Proving the ground-state spin of a six-site cluster with nine bonds as a hopping varies

The six sites have one orbital each, and the nine bonds are 1–2–3–4–5, 1–4, 2–4, 2–5, 2–6 and 4–6. The Hamiltonian is H = −Σ tᵢⱼhᵢⱼ + U Σ nᵢ↑nᵢ↓, where hᵢⱼ = Σσ (c†ᵢσ cⱼσ + h.c.) hops along a bond. The hopping tᵢⱼ is 1.5 on 1–2, 1–4, 2–3, 2–5, 2–6, 3–4, 4–5 and 4–6, and 1 on the other bond, with U = 8.

Let H(λ) be this Hamiltonian with the hopping on 2–4 multiplied by λ. E(S) is the finite model's lowest energy with six electrons and total spin S. Which spin is lowest at each point of 1.6 ≤ λ ≤ 2.4?

Lower bounds are rounded down (after a tiny safety margin that can shift even round values), intervals where the spin is proved are rounded inwards, and those that contain a crossing outwards. Percentages come from the printed intervals.

Values on a grid prove nothing in between, but each E is a minimum of functions linear in λ, and so is concave. It therefore lies above the chord through any two lower bounds, between their points, and below the straight line ⟨H(λ)⟩ of any one trial state, whose slope is that state's hopping energy on the scaled bonds per unit λ. The lower bounds below come from verified Cholesky factorizations (the numbers of multiplets are 175 for S = 0 and 189 for S = 1; 0.07 s in all), and the lines from the lowest state at each point, rounded upwards.

λ | E(0) ≥ | line above E(0) | E(1) ≥ | line above E(1) | other spins ≥
1.6 | −3.6698 | −3.5512 − 0.074λ | −4.2977 | −4.1805 − 0.0731λ | −3.6001
2.25 | −4.3138 | −1.1372 − 1.4117λ | −4.3552 | −4.1215 − 0.1038λ | −3.8276
2.283 | −4.3605 | −1.1217 − 1.4186λ | −4.3586 | −4.1179 − 0.1054λ | −3.8751
2.4 | −4.5278 | −1.0677 − 1.4416λ | −4.3897 | −0.9133 − 1.4484λ | −4.0456

The lines above E(1) from λ = 1.6 and 2.25 meet at λ ≈ 1.921824, at a height of −4.3210. The nearest rival chord, under E(0), is at −3.9887 there and clears both ends too, so S = 1 on that whole interval. Between λ = 2.25 and 2.283, the chord under E(0) minus the line −4.1215 − 0.1038λ above E(1) goes from 0.04125 to −0.0020246, which gives S = 1 from 2.25 up to 2.281. The points were chosen one at a time, each near the middle of a long stretch that was still open. Using every interval's chords and the lines from its two ends, they decide this much:

point added | proved | share of the range left open
1.6 and 2.4 | S = 1 on (1.6, 2.228); S = 0 on (2.297, 2.4) | 8.6%
2.25 | S = 1 on (1.6, 2.2811); S = 0 on (2.2853, 2.4) | 0.53%
2.283 | S = 1 on (1.6, 2.28149); S = 0 on (2.28166, 2.4) | 0.021%

The triplet and the singlet cross somewhere in 2.28149 ≤ λ ≤ 2.28166. At λ = 2.283 their lines' slopes are −0.1054 and −1.4186, so raising λ favours the singlet.